Lattice gas on the cation lattice of the Th₃P₄ structure type, with V₁, V₂, V₃ and V₄

The infinite cation lattice of the Th₃P₄ structure type has sites (1,0,−2), (−2,1,0), (2,3,0), (0,−2,1), (3,0,2), (0,2,3), repeated with periods (4,4,4), (4,−4,4) and (−4,4,4), with metric R² = x² + y² + z². Each site has an occupation n = 0 or 1, and H = Σ V nᵢnⱼ, counting each pair once, with couplings labelled by symmetry class.

class | R² | example | pairs per site
1 | 14 | (−2,1,0) to (0,−2,1) | 4
2 | 20 | (−2,1,0) to (2,3,0) | 2
3 | 30 | (−2,1,0) to (3,0,2) | 4
4 | 46 | (6,1,0) to (0,−2,1) | 4

Bound the least energy per site E₀ at each density θ from 0 to 1/2, for (V₁, V₂, V₃, V₄) = (10, 4, 1, 4), (3, 1, 1, 1) and (4, −1, 1, 1).

With spatial averages θ = ⟨n⟩ and P = ⟨nᵢnⱼ⟩, the energy per site is E = 4V₁P₁ + 2V₂P₂ + 4V₃P₃ + 4V₄P₄. An inequality that holds in every state of a small cluster can be averaged over all the cluster's symmetry images. That makes it a linear constraint on these moments in any configuration, periodic or not. Below, a, b, c, … are the values on a cluster's sites, in order, and brackets give the classes of their pairs. Coexisting domains of two structures attain the chord between their points (θ, E). Kanamori's method proves a chord to be E₀ by writing E minus the chord as a sum of nonnegative terms.

For (10, 4, 1, 4), E = 40P₁ + 8P₂ + 4P₃ + 16P₄. A search of periodic cells suggests these structures, with moments (θ, P₁, P₂, P₃, P₄):
I: the empty lattice; (0, 0, 0, 0, 0); E = 0
II: particles only where z ≡ 3 mod 4 (6-site cell, space group I-4); (1/6, 0, 0, 0, 0); E = 0
III: particles only where x − z ≡ 1 mod 6 (18-site cell, space group Fdd2); (2/9, 0, 1/18, 1/18, 0); E = 2/3
IV: particles only where x ≡ 1 mod 2 (6-site cell, space group I-42d); (1/3, 0, 1/3, 0, 0); E = 8/3
V: particles only where x − z ≡ 1, 3 mod 6 (18-site cell, space group Fdd2); (4/9, 1/9, 5/18, 1/6, 1/9); E = 82/9
VI: particles only where z ≡ 1, 2 mod 4 (6-site cell, space group C2); (1/2, 1/6, 1/3, 1/6, 1/6); E = 38/3

Chord I–II is exact, as E = 40P₁ + 8P₂ + 4P₃ + 16P₄ ≥ 0.
On the 5-site cluster a (6,1,0), b (0,−2,1), c (3,0,2), d (0,2,3), e (6,−1,4) [ac, bc, cd, ce in class 1; ae, bd in 2; ab, ad, be, de in 4], the integer N = a+b+c+d+e has ⟨N⟩ = 5θ and ⟨N²⟩ = 5θ + 8P₁ + 4P₂ + 8P₄, so (N−1)(N−2) ≥ 0 gives L₁ = 1 − 5θ + 4P₁ + 2P₂ + 4P₄ ≥ 0.
On the 6-site cluster a (1,0,−2), b (6,1,0), c (2,3,0), d (0,−2,1), e (3,0,2), f (0,2,3) [ac, ad, be, ce, cf, de, ef in 1; ae, bc, df in 2; ab, af, cd in 3; bd, bf in 4], N = a+b+c+d+e+f has ⟨N⟩ = 6θ and ⟨N²⟩ = 6θ + 14P₁ + 6P₂ + 6P₃ + 4P₄, so (N−1)(N−2) ≥ 0 gives L₂ = 1 − 6θ + 7P₁ + 3P₂ + 3P₃ + 2P₄ ≥ 0.
Chord II–III is not proved: E − (12θ − 32/15) = (4/5)L₁ + (4/3)L₂ + (412/15)P₁ + (12/5)P₂ + (152/15)P₄ ≥ 0 falls 2/15 short, at moments (1/5, 0, 0, 1/15, 0) for which no structure was found.
Chord III–IV is exact, as E − (18θ − 10/3) = 2L₁ + (4/3)L₂ + (68/3)P₁ + (16/3)P₄ ≥ 0.
On (6,1,0), (0,−2,1), (3,0,2) [ac, bc in 1; ab in 4], (a+b+c−1)(a+b+c−2) ≥ 0 gives L₃ = 1 − 3θ + 2P₁ + P₄ ≥ 0.
On (1,0,−2), (−2,1,0), (0,−2,1) [all pairs in class 1], (a+b+c−1)(a+b+c−2) ≥ 0 gives L₄ = 1 − 3θ + 3P₁ ≥ 0.
On the sites of L₁, N = a+b+2c+d+e has ⟨N⟩ = 6θ and ⟨N²⟩ = 8θ + 16P₁ + 4P₂ + 8P₄, so (N−2)(N−3) ≥ 0 gives L₅ = 3 − 11θ + 8P₁ + 2P₂ + 4P₄ ≥ 0.
On the sites of L₂, N = a+b+c+d+e+f has ⟨N⟩ = 6θ and ⟨N²⟩ = 6θ + 14P₁ + 6P₂ + 6P₃ + 4P₄, so (N−2)(N−3) ≥ 0 gives L₆ = 3 − 12θ + 7P₁ + 3P₂ + 3P₃ + 2P₄ ≥ 0.
Chord IV–V is exact, as E − (58θ − 50/3) = (16/3)L₃ + (4/3)L₄ + 2L₅ + (4/3)L₆ ≥ 0.
On the sites of L₁, N = a+b+c+d+e has ⟨N⟩ = 5θ and ⟨N²⟩ = 5θ + 8P₁ + 4P₂ + 8P₄, so (N−2)(N−3) ≥ 0 gives L₇ = 3 − 10θ + 4P₁ + 2P₂ + 4P₄ ≥ 0.
Chord V–VI is exact, as E − (64θ − 58/3) = (16/3)L₃ + 4L₄ + (4/3)L₆ + 2L₇ ≥ 0.

So at chemical potential μ the ground state has θ = 1/3 for 18 < μ < 58 and θ = 4/9 for 58 < μ < 64. This leaves out the structures next to an unproved chord. A linear program at fixed θ also bounds E₀, starting from the range that the one-site moment leaves each term alone (Fréchet's inequalities). The table gives its bound at the θ of II, III, IV, V and VI as larger clusters are admitted, and the worst gap there, relative to the 44/9 by which IV beats a random arrangement with the same θ, which has E = 68/9.

θ | 1/6 | 2/9 | 1/3 | 4/9 | 1/2 | gap
each term alone (Fréchet) | 0 | 0 | 0 | 0 | 0 | 259%
plus L on ≤ 3 sites | 0 | 0 | 0 | 56/9 | 28/3 | 68%
plus L on ≤ 5 sites | 0 | 4/9 | 8/3 | 76/9 | 12 | 14%
plus L on ≤ 6 sites | 0 | 2/3 | 8/3 | 82/9 | 38/3 | 0

For (3, 1, 1, 1), E = 12P₁ + 2P₂ + 4P₃ + 4P₄. The candidates are:
I: θ = 0, E = 0
II: θ = 1/6, E = 0
IV: θ = 1/3, E = 2/3
VI: θ = 1/2, E = 4

Chord I–II is exact, as E = 12P₁ + 2P₂ + 4P₃ + 4P₄ ≥ 0.
Chord II–IV is exact, as E − (4θ − 2/3) = (2/3)L₂ + (22/3)P₁ + 2P₃ + (8/3)P₄ ≥ 0.
On (−2,1,0), (0,6,1), (3,0,2) [ab, ac in 3; bc in 4], (a+b+c−1)(a+b+c−2) ≥ 0 gives L₈ = 1 − 3θ + 2P₃ + P₄ ≥ 0.
Chord IV–VI is exact, as E − (20θ − 6) = (5/3)L₃ + (4/3)L₄ + (2/3)L₆ + L₈ ≥ 0.
So θ = 1/6 for 0 < μ < 4 and θ = 1/3 for 4 < μ < 20.

For (4, −1, 1, 1), E = 16P₁ − 2P₂ + 4P₃ + 4P₄. The candidates are:
I: θ = 0, E = 0
IV: θ = 1/3, E = −2/3
VII: vacancies only where y ≡ 1 mod 2 (6-site cell, space group I-42d); (2/3, 1/3, 2/3, 1/3, 1/3); E = 20/3

On (−2,1,0), (2,3,0) [in class 2], L₉ = ⟨b(1−a)⟩ = θ − P₂ ≥ 0.
Chord I–IV is exact, as E + 2θ = 2L₉ + 16P₁ + 4P₃ + 4P₄ ≥ 0.
Chord IV–VII is exact, as E − (22θ − 8) = 2L₃ + 4L₄ + 2L₈ + 2L₉ ≥ 0.
So θ = 1/3 for −2 < μ < 22.

The searches whose results were kept took 0.04 s, with candidate clusters and inequalities already listed.